Conditions for an energy difference from 2-RDM bounds: 7 electrons in 6 orbitals of nitrogen difluoride with its F1–N–F3 angle at 125°

Nitrogen difluoride (F₂N, SMILES F[N]F, with its heavy atoms numbered from the left), with its F1–N–F3 angle set to 125°. It lies in the yz plane. Bond lengths in Å: F1–N, N–F3 1.33. We keep 7 electrons in 6 localized ROHF/6-31G* orbitals of the doublet, and freeze the other 18. Filled in the mean field: 1 = σ(F1–N), 2 = σ(N–F3), 3 = p(F3). Half filled: 4 = px(N). Empty: 5 = σ*(F1–N), 6 = σ*(N–F3).

H = Σ h_pq E_pq + ½ Σ (pq|rs)(E_pq E_rs − δ_qr E_ps), where E_pq = a_p†a_q + b_p†b_q, and a and b annihilate up and down electrons. Our bounds are for this finite model, defined by these rounded integrals, with h_pq = h_qp, (pq|rs) = (qp|rs) = (rs|pq) and all others zero. Repulsion integrals under 8 were replaced by their mean field. All energies are in millihartree.
h11 = −3931, h22 = −4741, h33 = −3964, h44 = −3392, h55 = −3040, h66 = −3571, h12 = −78, h13 = −73, h15 = 309, h16 = −80, h23 = −9, h25 = −11, h26 = 177, h35 = −52, h36 = −8, h56 = 126
(11|11) = 888, (11|22) = 398, (11|33) = 287, (11|44) = 531, (11|55) = 748, (11|66) = 464, (22|22) = 888, (22|33) = 719, (22|44) = 531, (22|55) = 464, (22|66) = 748, (33|33) = 899, (33|44) = 382, (33|55) = 334, (33|66) = 603, (44|44) = 689, (44|55) = 589, (44|66) = 589, (55|55) = 726, (55|66) = 535, (66|66) = 726
(12|12) = 9, (14|14) = 19, (15|15) = 213, (16|16) = 17, (23|23) = 54, (24|24) = 19, (25|25) = 17, (26|26) = 213, (35|35) = 19, (36|36) = 27, (45|45) = 35, (46|46) = 35, (56|56) = 34
(11|13) = −17, (11|15) = 97, (11|16) = −14, (11|23) = 12, (11|25) = −33, (11|26) = 102, (11|35) = −48, (11|56) = −13, (22|13) = 14, (22|15) = −102, (22|16) = 33, (22|25) = 14, (22|26) = −97, (22|35) = 32, (22|56) = −13, (33|15) = −53, (33|16) = 24, (33|23) = −8, (33|25) = 21, (33|26) = −206, (33|35) = 85, (33|36) = 8, (33|56) = −14, (44|12) = 12, (44|13) = 11, (44|15) = −118, (44|26) = 118, (44|35) = −23, (44|56) = 16, (55|12) = 8, (55|16) = −8, (55|25) = −20, (55|26) = 117, (55|35) = −41, (66|12) = 8, (66|13) = 12, (66|15) = −117, (66|16) = 20, (66|25) = 8, (66|35) = 14
(12|15) = −16, (12|16) = 10, (12|25) = −10, (12|26) = 16, (12|56) = −13, (13|15) = −22, (14|45) = −22, (14|46) = 8, (15|16) = −16, (15|26) = −41, (15|56) = −10, (16|25) = −10, (16|56) = −19, (23|36) = −31, (23|56) = −15, (24|45) = −8, (24|46) = 22, (25|26) = −16, (25|56) = 19, (26|35) = −47, (26|56) = 10

Let Δ be the energy of the lowest singlet with 8 electrons less that of the lowest doublet with 7, which is the energy of attaching an electron within these orbitals. The difference of two lower bounds only estimates Δ. A rigorous window takes each lower bound against the other state's upper bound, so its width is the sum of the two gaps. Which conditions narrow it? The variational 2-RDM (two-electron reduced density matrix) lower bound, or bootstrap, is a semidefinite program. Its unknowns are the one- and two-body moments (expectation values), and it minimizes ⟨H⟩ under conditions that the true state meets. The moments that it finds, the minimizer, need not be those of any state. They can be taken real, and averaged over spin rotations and the changes of orbitals' signs that leave H unchanged. For an open shell, averaging over rotations makes the program smaller but the bound weaker. We start with the sum rules ⟨N⟩ = 7, ⟨E_pq N⟩ = 7⟨E_pq⟩ and ⟨S²⟩ = ¾ for the doublet, or ⟨N⟩ = 8, ⟨E_pq N⟩ = 8⟨E_pq⟩ and ⟨S²⟩ = 0 for the singlet, and with ⟨O†O⟩ ≥ 0 for every O that removes two electrons (the P condition), adds two (Q) or moves one (G). At each step we try further conditions, going on to larger ones, up to a limit, if none gains much. We shortlist them by their results, and from that list keep for both states the cheapest that narrows the window at least half as much as the best. Where a cost differs between the states we give the larger.

For orbital 1, say, α1 = a1†a1, β1 = b1†b1, α1′ = 1 − α1, n1 = E11, m1 = 2 − n1, q1 = n1 − 1, S1 is its spin, and z1, s1 and d1 project on zero, single and double occupation. Numbers are computed in floating point unless they are called proved. Proved bounds are rounded outwards. Unproved energies and gains can be off by 1 in their last digit, as we round them so that they add up. Working uses the printed numbers, an expectation value given without working uses the unrounded moments, and a 0 may be a small number rounded.

The upper bounds come from trial states. Their main configurations are given as the number of electrons in each orbital, with their weights rounded down.
With 7 electrons, the lowest doublet eigenvector is at −17701.104, with 222100 97.3%, 022120 0.98%, 202102 0.95%, 211111 0.18%, 212101 0.13%, 122110 0.13%.
With 8 electrons, the lowest singlet eigenvector is at −17574.673, with 222200 96.2%, 122210 0.84%, 212201 0.80%, 022220 0.66%, 202202 0.65%, 222002 0.22%.
They put Δ at 126.431.

Step 1. P, Q and G leave gaps of 5.692 and 0.971. So the difference of the two lower bounds has an error of +4.721, and the window on Δ has width 6.663.

We look at the doublet. We show a few of the moments, rounded, in units of 10⁻⁴. We mostly pick ones that differ a lot from the trial state's, or that a test below depends on.
moment | meaning | trial state | minimizer
m1m2 | holes in σ(F1–N) times holes in σ(N–F3) | 12 | 114
m2n6 | holes in σ(N–F3) times electrons in σ*(N–F3) | 434 | 522
m3q4 | holes in p(F3) times excess electrons in px(N) | 0 | 30
q4n5 | excess electrons in px(N) times electrons in σ*(F1–N) | 0 | 70
E62 | an electron from σ(N–F3) to σ*(N–F3) | 114 | 125
E62² | a pair from σ(N–F3) to σ*(N–F3) | −1950 | −2035
E42E64 | electrons from σ(N–F3) to px(N) and from px(N) to σ*(N–F3) | −534 | −1070
Against the trial state, the minimizer changes the terms of H that move no electrons by +6.88. Among the others, it saves most on moving an electron from σ(N–F3) to σ*(N–F3) (−2.95), then a pair from σ(N–F3) to σ*(N–F3) (−1.80), then a pair from σ(F1–N) to σ*(F1–N) (−1.66).

To find the numbered tests, we scan thousands of simple inequalities at the minimizer, and pick a few that it breaks, favouring short ones with a large estimated gain.

(1) An odd number of electrons in p(F3) and σ*(F1–N) leaves a net spin. With Y = m3 − 2 q4 + n5 − 1 and T = S3 + S5, Y + 2Tz is odd, so its square is at least 1, and averaging over rotations gives 3Y² + 4T² ≥ 3.
⟨Y²⟩ = ⟨5 − m3 + 4 q4 − n5 + 2 z3 − 4 s4 + 2 d5 − 4 m3q4 + 2 m3n5 − 4 q4n5⟩ = 50000 − 52 + 4(6) − 270 + 2(6) − 4(9975) + 2(114) − 4(30) + 2(63) − 4(70) = 9768
⟨T²⟩ = ⟨¾ s3 + ¾ s5 + 2 S3·S5⟩ = ¾(39) + ¾(42) + 2(−23) = 14.75
⟨3Y² + 4T² − 3⟩ = 3(9768) + 4(14.75) − 30000 = −637, which is impossible. The trial state gives 25.4.

Erdahl's T1 condition is ⟨O†O + OO†⟩ ≥ 0 for any sum O of products of three annihilators. The three-body terms cancel.
(2) This tests the amplitude for moving an electron from σ(N–F3) to σ*(N–F3) with the T1 operators u = a2b4a6, v = a2b2a4 and w = a4a6b6, writing (u,v) for ⟨u†v + vu†⟩.
(u,u) = ⟨α2β4α6 + α2′β4′α6′⟩ = ⟨¼ m2 + ¼ n6 − ¼ m2q4 − ¼ m2n6 + ¼ q4n6 − ⅓ S2·S4 + ⅓ S2·S6 − ⅓ S4·S6⟩ = ¼(275) + ¼(295) − ¼(15) − ¼(522) + ¼(19) − ⅓(−12) + ⅓(−15) − ⅓(9) = 9
(v,v) = ⟨α2β2α4 + α2′β2′α4′⟩ = ⟨½ − ½ m2 + ½ q4 + z2 − ½ m2q4⟩ = 5000 − ½(275) + ½(6) + 111 − ½(15) = 4969
(w,w) = ⟨α4α6β6 + α4′α6′β6′⟩ = ⟨½ − ½ q4 − ½ n6 + d6 + ½ q4n6⟩ = 5000 − ½(6) − ½(295) + 139 + ½(19) = 4998
(u,v) = ⟨a6†b4†b2a4⟩ = ⟨⅙ E62 + ⅙ E62q4 + ⅓ E42E64⟩ = ⅙(125) + ⅙(−9) + ⅓(−1070) ≈ −337
(u,w) = ⟨−a4†b6†b4a2⟩ = ⟨−⅙ E62 − ⅙ E62q4 − ⅓ E42E64⟩ = −⅙(125) − ⅙(−9) − ⅓(−1070) ≈ 337
(v,w) = ⟨a6†b6†b2a2⟩ = ⟨½ E62²⟩ = ½(−2035) = −1017.5
For O = 20u + v − w, (O,O) = 400(9) + 4969 + 4998 + 40(−337) − 40(337) − 2(−1017.5) = −11358, which is impossible. The trial state gives 4164.

We look at the singlet.
moment | meaning | trial state | minimizer
m1n5 | holes in σ(F1–N) times electrons in σ*(F1–N) | 367 | 381
m1n6 | holes in σ(F1–N) times electrons in σ*(N–F3) | 16 | 41
n5n6 | electrons in σ*(F1–N) times electrons in σ*(N–F3) | 34 | 70
E65² | a pair from σ*(F1–N) to σ*(N–F3) | 60 | 79
E61E52 | electrons from σ(F1–N) to σ*(N–F3) and from σ(N–F3) to σ*(F1–N) | 8 | 287
Against the trial state, the minimizer changes the terms of H that move no electrons by +1.23. Among the others, it saves most on moving two electrons from σ(F1–N) and σ(N–F3) to σ*(F1–N) and σ*(N–F3) (−0.89), then a pair from σ(N–F3) to σ*(N–F3) (−0.47), then a pair from σ(F1–N) to σ*(F1–N) (−0.43).

(3) This tests the amplitude for moving a pair from px(N) to σ*(F1–N) with the T1 operators u = a1a5b5, v = a1a6b6 and w = a1a4b4.
(u,u) = ⟨α1α5β5 + α1′α5′β5′⟩ = ⟨½ m1 + d5 − ½ m1n5⟩ = ½(235) + 94 − ½(381) = 21
(v,v) = ⟨α1α6β6 + α1′α6′β6′⟩ = ⟨½ m1 + d6 − ½ m1n6⟩ = ½(235) + 98 − ½(41) = 195
(w,w) = ⟨α1α4β4 + α1′α4′β4′⟩ = ⟨1 − ½ m1 − m4 + z4 + ½ m1m4⟩ = 10000 − ½(235) − 102 + 51 + ½(6) = 9834.5
(u,v) = ⟨a6†b6†b5a5⟩ = ⟨½ E65²⟩ = ½(79) = 39.5
(u,w) = ⟨a5†b5†b4a4⟩ = ⟨½ E54²⟩ = ½(−945) = −472.5
(v,w) = ⟨a6†b6†b4a4⟩ = ⟨½ E64²⟩ = ½(−1002) = −501
For O = 20u − 2v + w, (O,O) = 400(21) + 4(195) + 9834.5 − 80(39.5) + 40(−472.5) − 4(−501) = −1041.5, which is impossible. The trial state gives 746. Mixing in 1041.5/1787.5 ≈ 58% of the trial state would repair it, so alone it can close at most that much of the gap.

T2 is like T1, but for products of a creator followed by two annihilators. T2′ extends T2 by letting each of its two squares add its own single annihilators, on any of the same orbitals, to O. Braces limit O to some orbitals. Three sets in braces give the orbitals for each of O's three factors. We can ask that a few orbitals have a positive reduced density matrix, with only the electron numbers and spins that the other orbitals can complete. Its higher moments are new unknowns, shared with any other condition on those orbitals.
A condition's cost is its number of Lagrange multipliers: one for an equation or inequality, and r(r + 1)/2 for each spin block with r rows, which makes 2034 for P, Q and G. Its gain is the rise in the bound when we add it and solve again.
To search for good orbitals for a type of condition, we estimate the gains of many choices for one state, solve with up to three of the most promising, and list the best for that state. Other candidates may just take the orbitals of a numbered test. In all we solve with 14 conditions, and list 10.
condition | cost | doublet's gain | singlet's gain | error | width
(3) alone | 1 | 0.030 | 0.027 | +4.718 | 6.606
T1 on {2,4,6} | 37 | 0.535 | 0.004 | +4.190 | 6.124
density matrix of {3,4,5} | 104 | 0.174 | 0.011 | +4.558 | 6.478
density matrix of {2,4,6} | 104 | 1.384 | 0.018 | +3.355 | 5.261
(1) for every choice of orbitals | 120 | 0.105 | 0.000 | +4.616 | 6.558
T1 on {1,4,5,6} | 220 | 0.661 | 0.056 | +4.116 | 5.946
density matrices of {1,4,5}, {2,4,6} and {4,5,6} | 312 | 1.658 | 0.099 | +3.162 | 4.906
density matrices of {1,2,6}, {1,5,6} and {2,5,6} | 312 | 0.837 | 0.454 | +4.338 | 5.372
T2′ on {1,2,6}†{2,4}{2,6} | 480 | 1.455 | 0.000 | +3.266 | 5.208
T1 on {4,5}{2,4,6}{1,2,5,6} | 480 | 2.171 | 0.019 | +2.569 | 4.473
We keep the density matrix of {2,4,6}, and the gaps become 4.308 and 0.953.

Step 2. The doublet has the larger gap.
moment | meaning | trial state | minimizer
m1m2 | holes in σ(F1–N) times holes in σ(N–F3) | 12 | 146
m1n6 | holes in σ(F1–N) times electrons in σ*(N–F3) | 19 | 153
S1·S6 | spin correlation of σ(F1–N) and σ*(N–F3) | 2 | 13
E51² | a pair from σ(F1–N) to σ*(F1–N) | −1983 | −2087
E42E54 | electrons from σ(N–F3) to px(N) and from px(N) to σ*(F1–N) | 122 | 872

The negative eigenvalues of the whole T1 matrix, over spin orbitals, add up to −697 in those units, with most weight on products of the orbitals 145 (28%), 246 (20%), 156 (12%) and 256 (7%). Those of T2 add up to −3547, led by 1†14 (6%), 4†15 (6%), 5†45 (5%) and 2†15 (5%).

(4) The spin of σ*(N–F3) can couple to σ(F1–N) only while that holds one electron, and S1·S6 is −¾ in a singlet and ¼ in a triplet. So S1·S6 ≤ ¼ s1.
⟨¼ s1 − S1·S6⟩ = ¼(16) − 13 = −9, which is impossible. The trial state gives 3.6. So alone it can close at most 9/12.6 ≈ 71% of the gap.

(5) This tests the amplitude for moving an electron from σ(F1–N) to σ*(N–F3) with the T1 operators u = a1b4a5, v = a1b2a4 and w = a4a5b6.
(u,u) = ⟨α1β4α5 + α1′β4′α5′⟩ = ⟨¼ m1 + ¼ n5 − ¼ m1q4 − ¼ m1n5 + ¼ q4n5 − ⅓ S1·S4 + ⅓ S1·S5 − ⅓ S4·S5⟩ = 6
(v,v) = ⟨α1β2α4 + α1′β2′α4′⟩ = ⟨½ − ¼ m1 − ¼ m2 + ½ q4 + ¼ m1m2 − ¼ m1q4 − ¼ m2q4 − ⅓ S1·S2 + ⅓ S1·S4 − ⅓ S2·S4⟩ = 4909
(w,w) = ⟨α4α5β6 + α4′α5′β6′⟩ = ⟨½ − ½ q4 − ¼ n5 − ¼ n6 + ¼ q4n5 + ¼ q4n6 + ¼ n5n6 + ⅓ S4·S5 − ⅓ S4·S6 − ⅓ S5·S6⟩ = 4920
(u,v) = ⟨a5†b4†b2a4⟩ = ⟨⅙ E52 + ⅙ E52q4 + ⅓ E42E54⟩ = 284
(u,w) = ⟨−a4†b6†b4a1⟩ = ⟨−⅙ E61 − ⅙ E61q4 − ⅓ E41E64⟩ = 290
(v,w) = ⟨a5†b6†b2a1⟩ = ⟨⅓ E51E62 + ⅙ E61E52⟩ = 209
For O = 20u − v − w, (O,O) = 400(6) + 4909 + 4920 − 40(284) − 40(290) + 2(209) = −10313, which is impossible. The trial state gives 13558. So alone it can close at most 10313/23871 ≈ 43% of the gap.

We solve with 12 conditions, and list 7.
condition | cost | doublet's gain | singlet's gain | error | width
(4) alone | 1 | 0.027 | 0.000 | +3.328 | 5.234
(5) alone | 1 | 0.326 | 0.000 | +3.029 | 4.935
density matrix of {1,6} | 15 | 0.029 | 0.000 | +3.326 | 5.232
T2′ on {4}†{1,5}{1,2,5} | 142 | 0.566 | 0.000 | +2.789 | 4.695
density matrices of {1,4,5}, {1,4,6} and {2,4,5} | 312 | 0.928 | 0.066 | +2.493 | 4.267
T2 on {1,2,5,6}†{4}{1,2,5} | 378 | 1.209 | 0.000 | +2.146 | 4.052
T1 on {1,4}{4,5,6}{1,2,5,6} | 480 | 1.496 | 0.070 | +1.929 | 3.695
We keep the density matrices of {1,4,5}, {1,4,6} and {2,4,5}, and the gaps become 3.380 and 0.887.

Step 3. The doublet has the larger gap.
moment | meaning | trial state | minimizer
m1m2 | holes in σ(F1–N) times holes in σ(N–F3) | 12 | 80
m1n5 | holes in σ(F1–N) times electrons in σ*(F1–N) | 425 | 454
m1n6 | holes in σ(F1–N) times electrons in σ*(N–F3) | 19 | 96
E61E52 | electrons from σ(F1–N) to σ*(N–F3) and from σ(N–F3) to σ*(F1–N) | −12 | 187
E62E53 | electrons from σ(N–F3) to σ*(N–F3) and from p(F3) to σ*(F1–N) | 855 | 975

(6) This tests the amplitude for moving a pair from σ*(F1–N) to σ*(N–F3) with the T1 operators u = a1a5b5, v = b1a5a6 and w = a1a6b6.
(u,u) = ⟨α1α5β5 + α1′α5′β5′⟩ = ⟨½ m1 + d5 − ½ m1n5⟩ = ½(240) + 108 − ½(454) = 1
(v,v) = ⟨β1α5α6 + β1′α5′α6′⟩ = ⟨½ m1 − ¼ m1n5 − ¼ m1n6 + ¼ n5n6 − ⅓ S1·S5 − ⅓ S1·S6 + ⅓ S5·S6⟩ = ½(240) − ¼(454) − ¼(96) + ¼(102) − ⅓(0) − ⅓(6) + ⅓(−11) ≈ 2.3
(w,w) = ⟨α1α6β6 + α1′α6′β6′⟩ = ⟨½ m1 + d6 − ½ m1n6⟩ = ½(240) + 112 − ½(96) = 184
(u,v) = ⟨−a6†b1†b5a1⟩ = ⟨⅙ E65m1 − ⅓ E61E15⟩ = ⅙(−55) − ⅓(−20) = −2.5
(u,w) = ⟨a6†b6†b5a5⟩ = ⟨½ E65²⟩ = ½(43) = 21.5
(v,w) = ⟨a1†b6†b1a5⟩ = ⟨−⅙ E65m1 + ⅓ E61E15⟩ = −⅙(−55) + ⅓(−20) = 2.5
For O = 10u + 5v − w, (O,O) = 100(1) + 25(2.3) + 184 + 100(−2.5) − 20(21.5) − 10(2.5) = −363.5, which is impossible. The trial state gives 347.

We solve with 20 conditions, and list 10.
condition | cost | doublet's gain | singlet's gain | error | width
(6) with any coefficients | 6 | 0.030 | 0.000 | +2.463 | 4.237
T1 on {1,5,6} | 37 | 0.084 | 0.000 | +2.409 | 4.183
T2 on {4}†{2,5}{1,2,5,6} | 93 | 0.491 | 0.000 | +2.002 | 3.776
density matrix of {1,2,5} | 104 | 0.305 | 0.231 | +2.419 | 3.731
T2 on {4}†{1,2,5}{1,3,6} | 189 | 0.368 | 0.000 | +2.125 | 3.899
T1 on {1,2,5,6} | 220 | 0.376 | 0.107 | +2.224 | 3.784
density matrices of {1,2,5}, {1,3,5} and {2,3,5} | 312 | 0.463 | 0.292 | +2.322 | 3.512
T1 on {2,5}{1,2,6}{2,3,4,5,6} | 846 | 0.916 | 0.049 | +1.626 | 3.302
T1 on {1,2,3,5,6} | 875 | 1.156 | 0.181 | +1.518 | 2.930
T2′ on {1,2,4}†{4,5}{1,5,6} | 1066 | 0.807 | 0.120 | +1.806 | 3.340
We keep the density matrices of {1,2,5}, {1,3,5} and {2,3,5}, and the gaps become 2.917 and 0.595.

Step 4. The doublet has the larger gap.
moment | meaning | trial state | minimizer
m1m2 | holes in σ(F1–N) times holes in σ(N–F3) | 12 | 47
m1n6 | holes in σ(F1–N) times electrons in σ*(N–F3) | 19 | 62
n5n6 | electrons in σ*(F1–N) times electrons in σ*(N–F3) | 37 | 79
E61E52 | electrons from σ(F1–N) to σ*(N–F3) and from σ(N–F3) to σ*(F1–N) | −12 | 147
E62E53 | electrons from σ(N–F3) to σ*(N–F3) and from p(F3) to σ*(F1–N) | 855 | 978

We solve with 8 conditions, and list 4.
condition | cost | doublet's gain | singlet's gain | error | width
density matrices of {1,5,6}, {2,5,6}, {3,5,6} and {4,5,6} | 416 | 0.808 | 0.209 | +1.723 | 2.495
density matrix of {1,2,5,6} | 846 | 1.871 | 0.436 | +0.887 | 1.205
T2′ on {1,2,3}†{5,6}{1,2,3} | 1252 | 0.441 | 0.086 | +1.967 | 2.985
T1 on {2,5,6}{1,2,5,6}{2,3,4,5,6} | 1264 | 1.010 | 0.054 | +1.366 | 2.448
We keep the density matrix of {1,2,5,6}, and the gaps become 1.046 and 0.159.

Step 5. The doublet has the larger gap.
moment | meaning | trial state | minimizer
s4 | px(N) singly occupied | 10000 | 9988
S3·S4 | spin correlation of p(F3) and px(N) | 0 | 7
S4·S5 | spin correlation of px(N) and σ*(F1–N) | −4 | 3
E51² | a pair from σ(F1–N) to σ*(F1–N) | −1983 | −2001
E62E53 | electrons from σ(N–F3) to σ*(N–F3) and from p(F3) to σ*(F1–N) | 855 | 939

We solve with 17 conditions, and list 9.
condition | cost | doublet's gain | singlet's gain | error | width
T2 on {1,3,5}†{4}{1,3,5} | 216 | 0.128 | 0.000 | +0.759 | 1.077
T1 on {1,2,4,5} | 220 | 0.037 | 0.000 | +0.850 | 1.168
T2′ on {4}†{1,2,5}{1,5,6} | 321 | 0.022 | 0.000 | +0.865 | 1.183
density matrix of {1,3,4,5} | 846 | 0.200 | 0.005 | +0.692 | 1.000
density matrices of {1,3,4,5} and {2,3,4,5} | 1692 | 0.222 | 0.010 | +0.675 | 0.973
all of T1 | 2695 | 0.337 | 0.022 | +0.572 | 0.846
T2′ on {1,3,4,5} | 2928 | 0.129 | 0.000 | +0.758 | 1.076
T2 on {1,2,3,5,6}†{1,2,5}{1,5,6} | 2950 | 0.090 | 0.005 | +0.802 | 1.110
T2 on {1,2,3,5,6}†{1,2,3,5}{1,2,5,6} | 7945 | 0.370 | 0.037 | +0.554 | 0.798
We keep the density matrix of {1,3,4,5}, and the gaps become 0.846 and 0.154.

Step 6. The doublet has the larger gap.
moment | meaning | trial state | minimizer
m3 | holes in p(F3) | 29 | 37
s4 | px(N) singly occupied | 10000 | 9994
S5·S6 | spin correlation of σ*(F1–N) and σ*(N–F3) | −7 | −12
E51² | a pair from σ(F1–N) to σ*(F1–N) | −1983 | −2002
E62E53 | electrons from σ(N–F3) to σ*(N–F3) and from p(F3) to σ*(F1–N) | 855 | 906

We solve with 6 conditions, and list 4.
condition | cost | doublet's gain | singlet's gain | error | width
density matrices of {1,2,3}, {1,2,4}, {1,3,6} and {2,3,4} | 416 | 0.001 | 0.001 | +0.692 | 0.998
T1 on {1,2,3,5,6} | 875 | 0.162 | 0.000 | +0.530 | 0.838
all of T1 | 2695 | 0.221 | 0.022 | +0.493 | 0.757
T2′ on {1,2,3,5,6}†{5,6}{1,2,3,5} | 4285 | 0.174 | 0.012 | +0.530 | 0.814
We keep T1 on {1,2,3,5,6}, and the gaps become 0.684 and 0.154.

For comparison, P, Q and G would leave 1.837 and 0.509 with all of T1 at a cost of 2695, or 0.063 and 0.007 with all of T2′ at a cost of 30201.

For the member of the multiplet with Sz = S, which S₊ annihilates, instead of the average over rotations, P, Q and G alone would cost 5772 and leave an energy gap of 1.800 for the doublet.

For the conditions that we kept, the Lagrange multipliers write H as a constant plus terms with nonnegative expectation values (a sum-of-squares certificate, too long to print). Rounding them and the trial states, checking in exact arithmetic and rounding the result outwards proves −17701.789 ≤ E(doublet) ≤ −17701.103 and −17574.827 ≤ E(singlet) ≤ −17574.673.
So 126.276 ≤ Δ ≤ 127.116.